The one-dimensional soft-Coulomb model of B⁺

Four electrons on a continuous line repel by w(r) = 1/√(r² + 2.25), in atomic units. A nucleus of charge 5 attracts each with v(x) = −5/√(x² + 2.25). E is the lowest singlet, and E′ the lowest triplet.

Bounds, including those on v, orbital energies and Onsager's cost, are rounded outwards (lower ones down, upper ones up). Gaps and the percentage recovered come from the printed numbers.

Cutting the line at ±15 with Neumann conditions can only lower E, and v ≥ −0.332 outside. With one, two, three or four electrons out there, their repulsion dropped and the rest bounded as below, the energy is at least −6.181 − 0.332 = −6.513, −5.083 − 2 × 0.332 = −5.747, −2.825 − 3 × 0.332 = −3.821 or −4 × 0.332 = −1.328. So a lower bound for |x| < 15 holds on the whole line, up to −6.513.

At the nucleus, v(0) = −10/3. Inside the cuts, orbitals 1 to 4 have energies of at least −2.825, −1.990, −1.448, −1.088. Dropping w gives E ≥ −2 × 2.825 − 2 × 1.990 = −9.630.

Onsager: w is positive definite, so the four electrons with countercharge 3 at 0 have energy ≥ 0, self-terms included. In place of their repulsion, v becomes −2/√(x² + 2.25), at a cost of ½(4 + 3²)w(0) ≤ 4.334. The new levels inside the cuts give E ≥ −2 × 1.039 − 2 × 0.605 − 4.334 = −7.622, recovering 72% of w's effect (about 2.77).

A preliminary trial state gives E ≤ −6.85. Bazley's inequality w ≥ P[P(w + c)⁻¹P]⁻¹P − c holds for any projection P and shift c > 0. If P keeps the orbital products with energy under the cutoff −6.85 + 6c, all others stay at or above −6.85, and a finite matrix gives the bound. Projected singly, the pairs in the orbitals (1,1,2,2), even or odd under exchange, would trade means for harmonic means:
pair | number | ⟨w⟩ | 1/⟨1/(w + 0.02)⟩ − 0.02
(1,1) even | 1 | 0.571 | 0.553
(1,2) odd | 3 | 0.489 − 0.055 ≈ 0.434 | 0.410
(1,2) even | 1 | 0.489 + 0.055 ≈ 0.544 | 0.516
(2,2) even | 1 | 0.461 | 0.408
First order is about −9.630 + 0.571 + 3 × 0.434 + 0.544 + 0.461 ≈ −6.752. The cutoff −6.73 keeps 78 singlets and gives −6.866. The best trial state's main configurations in the first eight orbitals have these uncertified weights.
orbitals | energy | in that matrix's lowest state | in the best trial state
(1,1,2,2) | −2 × 2.825 − 2 × 1.990 = −9.630 | 0.8588 | 0.8550
(1,1,2,4) | −2 × 2.825 − 1.990 − 1.088 = −8.728 | 0.1087 | 0.1111
(1,2,2,3) | −2.825 − 2 × 1.990 − 1.448 = −8.253 | 0.0177 | 0.0186
(1,1,3,3) | −2 × 2.825 − 2 × 1.448 = −8.546 | 0.0127 | 0.0128
(1,1,4,4) | −2 × 2.825 − 2 × 1.088 = −7.826 | 0.0011 | 0.0011
(1,2,3,4) | −2.825 − 1.990 − 1.448 − 1.088 = −7.351 | 0.0002 | 0.0003
all others | – | 0.0008 | 0.0011

Rayleigh–Ritz with walls at ±15 gives upper bounds, and gaps are relative to w's effect, 2.77.
c | cutoff | Neumann states | lower | upper | gap | time
0.02 | −6.73 | 78 | −6.8655 | −6.8578 | 0.28% | 0.13 s
0.15 | −5.95 | 204 | −6.8610 | −6.8582 | 0.10% | 0.22 s
0.3 | −5.05 | 529 | −6.85941 | −6.85842 | 0.036% | 0.48 s
0.5 | −3.85 | 1582 | −6.85882 | −6.85849 | 0.012% | 2.7 s
At the fixed cutoff −5.05, c = 0.015 gives −6.86023, c = 0.15 gives −6.85970, c = 0.3 gives −6.85941 and c = 0.33 gives only the omitted states' −5.05 − 6 × 0.33 = −7.03. Altogether −6.85882 ≤ E ≤ −6.85849.

The same method encloses the other state.
state | bound without w (inside the cuts) | main orbitals and weight | lower | upper | minus E
lowest triplet | −9.088 | (1,1,2,3), 75% | −6.6149 | −6.6138 | [0.24359, 0.24502]

Heavier nuclei give:
nuclear charge | E | E′ − E
6 | [−8.9853, −8.9840] | [0.3590, 0.3618]
7 | [−11.16695, −11.16646] | [0.46526, 0.46745]
9 | [−15.64686, −15.64658] | [0.65759, 0.65859]